A donor in a parabolic well and a perpendicular magnetic field

The confinement has ω_z = 4, and B = 3 lies along z. In effective atomic units and without spin, H = ½(p + A)² + 8z² − 1/r, with A = (−1.5y, 1.5x, 0). Enclose E, the lowest level with L_z = m = −2 and odd parity under z → −z, in the 3D continuum.

Bounds, including intermediate ones, are rounded outwards (lower ones down, upper ones up). Gaps and percentages come from the printed numbers.

In this sector H = H₀ − 1/r with H₀ = ½p² + 1.125ρ² + 8z² − 3, where ρ² = x² + y². Its transverse frequency is 1.5. Its spectrum in the sector starts at E₀ = 3·1.5 + 1.5·4 − 3 = 7.5.

Dropping the harmonic terms leaves the Coulomb level n = 4, so E ≥ −1/32 − 3. By the diamagnetic inequality in the half-space z > 0, 0.08(p + A)² − 1/r ≥ −0.125/0.16. The rest of H is at least 6.7590, so E ≥ 5.9777. The tangent 1.125ρ² ≥ 2.9915 − 1.98875/ρ² turns |m| = 2 into 0.15 and n into 2.15, so dropping the well in z, E ≥ −0.1167. Giving 0.0375p² to the attraction puts its level n = 4 at −0.03125/0.075. Then H₀ − 0.0375p² starts at 10.5·√0.925 − 3 ≥ 7.0985. Together, E ≥ 6.6818. From above, the trial function r³ e^(−λr) with nℓ = 4f has ⟨H⟩ = 0.5λ² − 0.25λ − 3 + 76.875/λ², and λ = 3.6 gives E ≤ 8.5118.

To prove E ≥ ε, show that H − ε has no negative eigenvalue. For a share t of the kinetic energy, write H − ε = [t(p² + λ²)/2 − 1/r] + W. The bracket is diagonal in the Sturmians, which are Coulomb functions with the common exponent λ and ⟨1/r⟩ = 1. Its entries are tλn − 1, with n = radial nodes + ℓ + 1, so only the first few are negative. If W ≥ 0, then W ≥ WP(PWP)⁻¹PW for any projector P (Aronszajn), and with P on a few Sturmians that leaves a finite matrix. For one function φ, with w = ⟨s, Wφ⟩ on each Sturmian s, the determinant changes sign, so that one negative eigenvalue is lifted, if ⟨φ, Wφ⟩ + Σw²/(tλn − 1) < 0. Sturmians left out of a table have w = 0.

Take t = 0.057, λ = 4 and ε = 6.74. Then H₀ − 0.0285p² starts at 10.5·√0.943 − 3 ≥ 7.1963. That is at least ε + tλ²/2 = 7.196, so W ≥ 0. For the single Sturmian φ with nℓ = 4f,
  Wφ = [15.088/r − 17.74 + 1.125ρ² + 8z²]φ.
The table has each operator's element between s and φ at λ = 1. By scaling, w is their sum with the weights −17.74/4 = −4.435, 1.125/4³ ≈ 0.017578 and 8/4³ = 0.125, plus 15.088 for s = φ.
s (nℓ) | overlap | ρ² | z² | w | tλn − 1 | w²/(tλn − 1)
4f | 4 | 60 | 30 | 2.153 | −0.088 | −52.68
5f | −√2 | −45√2 | −45√2/2 | 1.176 | 0.14 | 9.878
6f | 0 | 30 | 15 | 2.402 | 0.368 | 15.68
6h | 0 | −12√5 | 12√5 | 2.882 | 0.368 | 22.57
7f | 0 | −√30 | −√30/2 | −0.4386 | 0.596 | 0.3228
7h | 0 | 2√15 | −2√15 | −0.8321 | 0.596 | 1.162
The last column and ⟨φ, Wφ⟩ = 2.153 add up to −0.91 < 0. That lifts the bracket's only negative entry, so E ≥ 6.74.

Now P takes all Sturmians with n ≤ N. The upper bound is Rayleigh–Ritz's in the same shells, with its own λ, and both are checked in interval arithmetic.
N | functions | λ | t | lower | upper | gap/binding | seconds, given λ
4 | 1 | 4 | 0.057 | 6.74 | 8.6 | 2.6 | 0.009
5 | 2 | 3.5 | 0.0657 | 6.74 | 8.2 | 2.0 | 0.02
6 | 4 | 4.5 | 0.0478 | 6.761 | 7.14 | 0.52 | 0.01
8 | 9 | 4.5 | 0.04734 | 6.7691 | 6.838 | 0.095 | 0.01
10 | 16 | 5 | 0.04096 | 6.7707 | 6.782 | 0.016 | 0.02
13 | 30 | 6 | 0.0313 | 6.77096 | 6.77189 | 0.0013 | 0.02
17 | 56 | 8 | 0.01955 | 6.77093 | 6.771094 | 2.2e-4 | 0.04
23 | 110 | 8 | 0.01955 | 6.77108299 | 6.77108333 | 4.7e-7 | 0.1
λ and t are only roughly tuned in each row, so a row can do worse than an earlier bound. The binding energy obeys 0.72891667 ≤ E₀ − E ≤ 0.72891701, and relative gaps use its lower end. The earlier lower bounds fall short of the best upper one by 1340% (free atom), 109% (diamagnetic inequality), 945% (tangent), 12% (shared kinetic energy) and 4.3% (one-function projection). For a host like GaN (mass 0.22, permittivity 9.5) the energy unit is 66.3 meV, so this level lies about 48.3 meV below E₀ at 378 T.

Keeping only the lowest angular momenta, at N = 17 and the same λ, with t searched afresh:
max ℓ | its weight in ψ at N = 23 (uncertified) | lower | upper
3 | 0.8105 | 6.69 | 8.0
5 | 0.1650 | 6.764 | 7.00
7 | 0.0218 | 6.7701 | 6.808
9 | 0.0024 | 6.77088 | 6.7759
11 | 2.2e-4 | 6.77088 | 6.77162

The best Ritz function's moments (uncertified), with the first trial's in brackets, are ⟨1/r⟩ ≈ 0.740 (0.900), ⟨ρ²⟩ ≈ 1.87 (1.16) and ⟨z²⟩ ≈ 0.370 (0.579).

Varying a factor on the confining frequencies:
factor | E₀ | binding at least | at most
0.3 | 3.3 | 0.61627 | 0.61628
0.7 | 5.7 | 0.70034 | 0.70042
1 | 7.5 | 0.72891 | 0.72892
1.4 | 9.9 | 0.75176 | 0.75184

The sector's lowest level of H + gρ² is concave in g, and its slope is the mean ⟨ρ²⟩. So the chords between lower bounds at ±g and E ≤ 6.77108333 enclose that mean.
g | lower at g | lower at −g | mean ≥ | ≤
0.3 | 7.30147001 | 6.16791815 | 1.76 | 2.02
0.03 | 6.82693264 | 6.71452108 | 1.861 | 1.886
0.003 | 6.77669955 | 6.76545929 | 1.8720 | 1.8747
The magnetic moment is −dE/dB = 1 − 0.75⟨ρ²⟩, so it lies between −0.4061 and −0.4040.